Confining the equilibrium size of ¹A₁ in two electrons on charges 1/2, 1, 1, 1 and 1/2 (centred tetrahedron)

Two electrons move in the continuum around fixed point charges: X(2), X(3), X(4) and X(5) form a regular tetrahedron, at a distance R from X(1) at its centre. In atomic units Ĥ = h₁ + h₂ + 1/r₁₂ + C/R, with h = −∇²/2 − (1/2)/r_X(1) − 1/r_X(2) − 1/r_X(3) − 1/r_X(4) − (1/2)/r_X(5). Here C/R is the centres' exact repulsion, so C is (1/4)/1 + 3·(1/2)/1 + 3·(1/2)/1.633 + 3·1/1.633 ≈ 4.506. The point group is C3v, with X(1) at (0, 0, 0.13)R, X(2) at (0.47, 0.82, −0.21)R and X(5) at (0, 0, 1.13)R and the others placed by symmetry. E(R) is the lowest level in ¹A₁ (totally symmetric). Where is its minimum, with the shape held fixed?

Bounds are rounded outwards (lower ones down, upper ones up), C is rounded down in the bound for small R, and each chord's constant term comes from its rounded slope. Gaps and the percentage come from the printed numbers, and the gaps are rounded up.

At each size, h is replaced by certified lower bounds on its levels, and 1/r₁₂ by the smaller (Q r₁₂ Q)⁻¹ on a set Q of orbital pairs. That is Bazley's lower bound on E, and it also gives a ρ below the next level. A normalized ψ of K correlated Gaussians gives the upper bound λ, with residual r = (Ĥ − λ)ψ. For a shift c that makes Ĥ + c positive, (Ĥ − E)(Ĥ − ρ)/(Ĥ + c) ≥ 0. This weighted form of Temple's inequality puts E within the gap μ(ρ + c)/(ρ − λ) of λ, for a certified μ ≥ ⟨r|(Ĥ + c)⁻¹|r⟩, rounded up far enough to cover the rounding of λ. An uncertified scan with a small basis locates the well and guides the choice of sizes. At R = 2.15, where ρ = −0.341 and c = 3.005:

K | λ | weighted gap
8 | −0.8136 | 0.0110·2.664/0.4726 ≤ 0.0621
16 | −0.8177 | 0.00226·2.664/0.4767 ≤ 0.0127
32 | −0.81850 | 0.000446·2.664/0.47750 ≤ 0.00249
64 | −0.818666 | 5.04×10⁻⁵·2.664/0.477666 ≤ 0.000282
128 | −0.8186829 | 6.05×10⁻⁶·2.664/0.4776829 ≤ 0.0000338

The well's lowest upper bound is U = −0.8186829, at R = 2.15. Other sizes, each with its own c, can do with fewer Gaussians where they lie well above that:

R | Bazley | ρ | K | λ | weighted gap | best lower bound L | seconds
0.6 | 0.7206 | 2.534 | 8 | 0.7791 | 0.0109·6.425/1.7549 ≤ 0.0400 | 0.7391 | 6.5
1.3 | −0.7248 | 0.146 | 16 | −0.69260 | 0.00230·3.181/0.83860 ≤ 0.00873 | −0.70133 | 6.9
1.9 | −0.8295 | −0.261 | 64 | −0.813628 | 4.98×10⁻⁵·2.668/0.552628 ≤ 0.000241 | −0.813869 | 23
2.075 | −0.8315 | −0.320 | 128 | −0.8183184 | 6.73×10⁻⁶·2.609/0.4983184 ≤ 0.0000353 | −0.8183537 | 61
2.12 | −0.8311 | −0.333 | 128 | −0.8186302 | 6.89×10⁻⁶·2.642/0.4856302 ≤ 0.0000375 | −0.8186677 | 56
2.15 | −0.8307 | −0.341 | 128 | −0.8186829 | 6.05×10⁻⁶·2.664/0.4776829 ≤ 0.0000338 | −0.8187167 | 58
2.18 | −0.8305 | −0.349 | 128 | −0.8186238 | 6.64×10⁻⁶·2.485/0.4696238 ≤ 0.0000352 | −0.8186590 | 59
2.23 | −0.8294 | −0.361 | 128 | −0.8183058 | 6.89×10⁻⁶·2.519/0.4573058 ≤ 0.0000380 | −0.8183438 | 60
2.4 | −0.8250 | −0.400 | 64 | −0.815646 | 5.29×10⁻⁵·2.623/0.415646 ≤ 0.000334 | −0.815980 | 21
2.9 | −0.8087 | −0.486 | 64 | −0.802416 | 5.67×10⁻⁵·2.661/0.316416 ≤ 0.000477 | −0.802893 | 21
3.55 | −0.7938 | −0.553 | 64 | −0.790199 | 4.68×10⁻⁵·2.878/0.237199 ≤ 0.000568 | −0.790767 | 22
3.8 | −0.7924 | −0.572 | 128 | −0.7890424 | 4.55×10⁻⁶·2.943/0.2170424 ≤ 0.0000617 | −0.7891041 | 66
3.9 | −0.7924 | −0.577 | 32 | −0.78902 | 0.000253·2.968/0.21202 ≤ 0.00355 | −0.7924 | 12
4.1 | −0.7933 | −0.588 | 32 | −0.79013 | 0.000235·3.014/0.20213 ≤ 0.00351 | −0.7933 | 11
5 | −0.8100 | −0.617 | 32 | −0.80559 | 9.29×10⁻⁵·3.182/0.18859 ≤ 0.00157 | −0.80716 | 14

Scaling lengths by R turns R²Ĥ into a kinetic energy plus R times a fixed potential, so R²E is concave and lies above its chords. Between sizes a and b, R²(E − U) is therefore at least its own chord less |U|(R − a)(b − R). Give each size with L > U the reach w = R√((L − U)/|U|), rounded down. By Cauchy–Schwarz, E stays above U between two sizes whose reaches add up to more than the step between them:

R | L − U | w | w + next w, against the step
0.6 | 1.5577829 | 0.827 | 1.319 > 0.7
1.3 | 0.1173529 | 0.492 | 0.637 > 0.6
1.9 | 0.0048139 | 0.145 | 0.1866 > 0.175
2.075 | 0.0003292 | 0.0416 | 0.05073 > 0.045
2.12 | 0.0000152 | 0.00913 | —
2.15 | −0.0000338 | no reach | —
2.18 | 0.0000239 | 0.0117 | 0.057 > 0.05
2.23 | 0.0003391 | 0.0453 | 0.1823 > 0.17
2.4 | 0.0027029 | 0.137 | 0.539 > 0.5
2.9 | 0.0157899 | 0.402 | 1.057 > 0.65
3.55 | 0.0279159 | 0.655 | 1.377 > 0.25
3.8 | 0.0295788 | 0.722 | 1.42 > 0.1
3.9 | 0.0262829 | 0.698 | 1.419 > 0.2
4.1 | 0.0253829 | 0.721 | 1.314 > 0.9
5 | 0.0115229 | 0.593 | —

For small R, uniting the centres and dropping the electrons' repulsion (1s², charge 4) gives E ≥ −16 + 4.5056/R, which is at least 6.52 up to R = 0.2. Its reach there is 0.598, and 1.425 > 0.4 joins it to R = 0.6. Over R ≤ 5, then, E is lowest between R = 2.12 and 2.18 (±1.4%), which proves a local minimum. The chords there, rounded down to R²E ≥ 3.7474936 − 3.5032612R and 3.8176732 − 3.5359029R, keep E above −0.818737 and −0.818733, so that minimum is in [−0.818737, −0.8186829]. E is at least −0.7891041 at R = 3.8 and down to −0.80559 or less at 5, so a barrier separates the well from the latter size. Scaling a trial function of kinetic energy T from its own size a gives E(R) ≤ T(a/R)² + (λ − T)(a/R). That is weakest between R = 4.1 and 5, where T = 0.8242 and 0.9204, and keeps E below −0.785 all the way. So the barrier is between 0.0295788 and 0.033737 high. The minimum is at least 0.181263 above separated centres with one 1s electron on a charge 1 and one 1s electron on another charge 1 (−1/2 − 1/2 = −1). Bazley's bounds alone first exceed U at R = 1.3 and 2.9, going outwards.